Casimir bounds for Cr₆ as a 6-site fragment of the face-centred cubic lattice

All 6 sites are Cr³⁺ (s = 3/2). H = Σ J Sᵢ·Sⱼ over 9 bonds (model values, cm⁻¹):
J = 12 on 1–2, 1–3, 1–4, 2–4, 2–6, 3–4, 3–6, 4–6
J = 8 on 4–5
Bound E₀, the lowest of its 4096 energies, by splitting H into solvable pieces.

Bounds are rounded outwards (lower ones down, upper ones up). Gaps, the slack and its shares come from the printed numbers.

If H is a sum of pieces, E₀ is at least the sum of their lowest eigenvalues. S(A) sums the spins on the sites A, so S(A)² = Σ s(s+1) + 2Σ Sᵢ·Sⱼ. Two such spins of sizes a and b, coupled to c (written a ⊗ b → c), have S(A)·S(B) = [c(c+1) − a(a+1) − b(b+1)]/2. Images are under the 8 symmetries generated by (2 3) and (1 2)(3 6).

Minimizing each bond, E₀ ≥ −8×12×(3/2)×(3/2 + 1) − 8×(3/2)×(3/2 + 1) = −390. That would need S₄·S(1,2,3,5,6) = −5×3.75 = −18.75, below its minimum −12.75.

A star is a site with some of its neighbours. A linear program shares the couplings among stars:
  2 S₄·S(1,2,3,5) ≥ −2×(3/2)×(6 + 1) = −21; likewise S₄·S(1,2,5,6), S₄·S(1,3,5,6) and S₄·S(2,3,5,6)
  6 S₁·S(2,3,4) ≥ −6×(3/2)×(9/2 + 1) = −49.5; likewise S₂·S(1,4,6), S₃·S(1,4,6) and S₆·S(2,3,4)
Pairs in several pieces get their full J: 2×6 = 12 on 1–2; 6 + 3×2 = 12 on 1–4; 4×2 = 8 on 4–5 (and pairs equivalent by symmetry). So E₀ ≥ −4×21 − 4×49.5 = −282. No weights do better: ⟨Sᵢ·Sⱼ⟩ = −3 on 1–2, 1–3, 2–6, 3–6; −2.25 on 1–4, 2–4, 3–4, 4–6; −3.75 on 4–5 obeys all such inequalities at this energy. But it makes S(1,2,4)² = 11.25 + 2×(−3 − 2×2.25) = −3.75, below its minimum 0.75.

Adding triangles:
  3 S₁·S(2,3) ≥ −3×(3/2)×(3 + 1) = −18; likewise S₂·S(1,6), S₃·S(1,6) and S₆·S(2,3)
  3 S(1,2,4)² ≥ 3×(1/2)×(3/2) = 2.25; likewise S(1,3,4)², S(2,4,6)² and S(3,4,6)²
  8 S₄·S₅ ≥ −8×(3/2)×(3/2 + 1) = −30
Pairs in several pieces get their full J: 6 + 2×3 = 12 on 1–2; 2×6 = 12 on 1–4 (and pairs equivalent by symmetry). Subtract the squares' s(s+1) terms, 36×3.75 = 135. So E₀ ≥ −4×18 + 4×2.25 − 30 − 135 = −228. Bicliques such as S(1,6)·S(2,3,4) gain nothing.

S(A)², S(B)² and S(A)·S(B) commute, so mixed pieces are solvable too, bonded or not:
  8 S₄·S(1,2,3,5,6) + 2 S(1,2,3,5,6)² is least at 3/2 ⊗ 5/2 → 1: 8×(−5.25) + 2×8.75 = −24.5
  2 S(1,2,3,4,6)² ≥ 2×(1/2)×(3/2) = 1.5
  −4 S₅·S(1,2,3,6) + 2 S(1,2,3,6)² is least at 3/2 ⊗ 1 → 5/2: −4×1.5 + 2×2 = −2
  −12 S₁·S₆ ≥ −12×(3/2)×(3/2) = −27; likewise S₂·S₃
Pairs in several pieces get their full J: 3×4 = 12 on 1–2; 8 + 4 = 12 on 1–4; 4 − 4 = 0 on 1–5; 3×4 − 12 = 0 on 1–6 (and pairs equivalent by symmetry). Subtract the squares' s(s+1) terms, 28×3.75 = 105. So E₀ ≥ −24.5 + 1.5 − 2 − 2×27 − 105 = −184.

Any state's mean energy bounds E₀ from above. A collinear state with 2, 3, 4 down frustrates 2–4, 3–4 and gives −6×27 − 18 + 2×27 = −126. In a coupled state Sᵢ acts as gᵢS(A) (projection theorem), with g = 1 at first. Joining A to B adds the energy K times the product S(A)·S(B), where K = Σ J gᵢgⱼ over the bonds between them:
  Align S(1,6) to 3: g = 1/2.
  Align S(2,3) to 3: g = 1/2.
  S(1,6) with S(2,3), 3 ⊗ 3 → 1: product (2 − 12 − 12)/2 = −11, K = 4×12×(1/2)×(1/2) = 12, energy −132; g scales by 1/2 and 1/2.
  S(1,2,3,6) with S₅, 1 ⊗ 3/2 → 5/2: product (8.75 − 2 − 3.75)/2 = 1.5, K = 0, energy 0; g scales by (2 + 1.5)/8.75 = 2/5 and 3/5.
  S(1,2,3,5,6) with S₄, 5/2 ⊗ 3/2 → 1: product (2 − 8.75 − 3.75)/2 = −5.25, K = 4×12×(1/10) + 8×(3/5) = 9.6, energy −50.4.
So E₀ ≤ −132 − 50.4 = −182.4, with S = 1.

method | certified E₀ | relative gap to −182.74
9 bonds | ≥ −390.00 | 113%
+ 42 stars | ≥ −282.00 | 54%
+ 4 triangles | ≥ −228.00 | 25%
+ 7 bicliques | ≥ −228.00 | 25%
5 pieces as above | ≥ −184.00 | 0.69%
SDP, ⟨O†O⟩ ≥ 0 for O linear in the spins (5 moments, <0.1 s) | ≥ −232.51 | 27%
SDP, O quadratic (33 moments, <0.1 s) | ≥ −182.92 | 0.099%
collinear | ≤ −126.00 | 31%
coupled | ≤ −182.40 | 0.19%
diagonalization (blocks ≤ 120, <0.1 s) | −182.75 to −182.74 | 0

Uncertified ⟨Sᵢ·Sⱼ⟩, averaged over images, in the ground state (coupled state in brackets): −2.75 (−2.75) on 1–2, −0.56 (−0.53) on 1–4, −2.96 (−3.15) on 4–5. The last split's slack, −182.74 + 184 = 1.26, divides among its pieces by how far their means in that state (from unrounded correlations) exceed their minima:
piece | mean | minimum | share with images
2 S(1,2,3,4,6)² | 2.487 | 1.5 | 78%
8 S₄·S(1,2,3,5,6) + 2 S(1,2,3,5,6)² | −24.364 | −24.5 | 11%
−4 S₅·S(1,2,3,6) + 2 S(1,2,3,6)² | −1.864 | −2 | 11%
−12 S₁·S₆ | −27 | −27 | 0%

Diagonalization finds S = 1 for the ground state. It puts other total spins, led by 2, above −177.88, so at least 4.86 cm⁻¹ higher.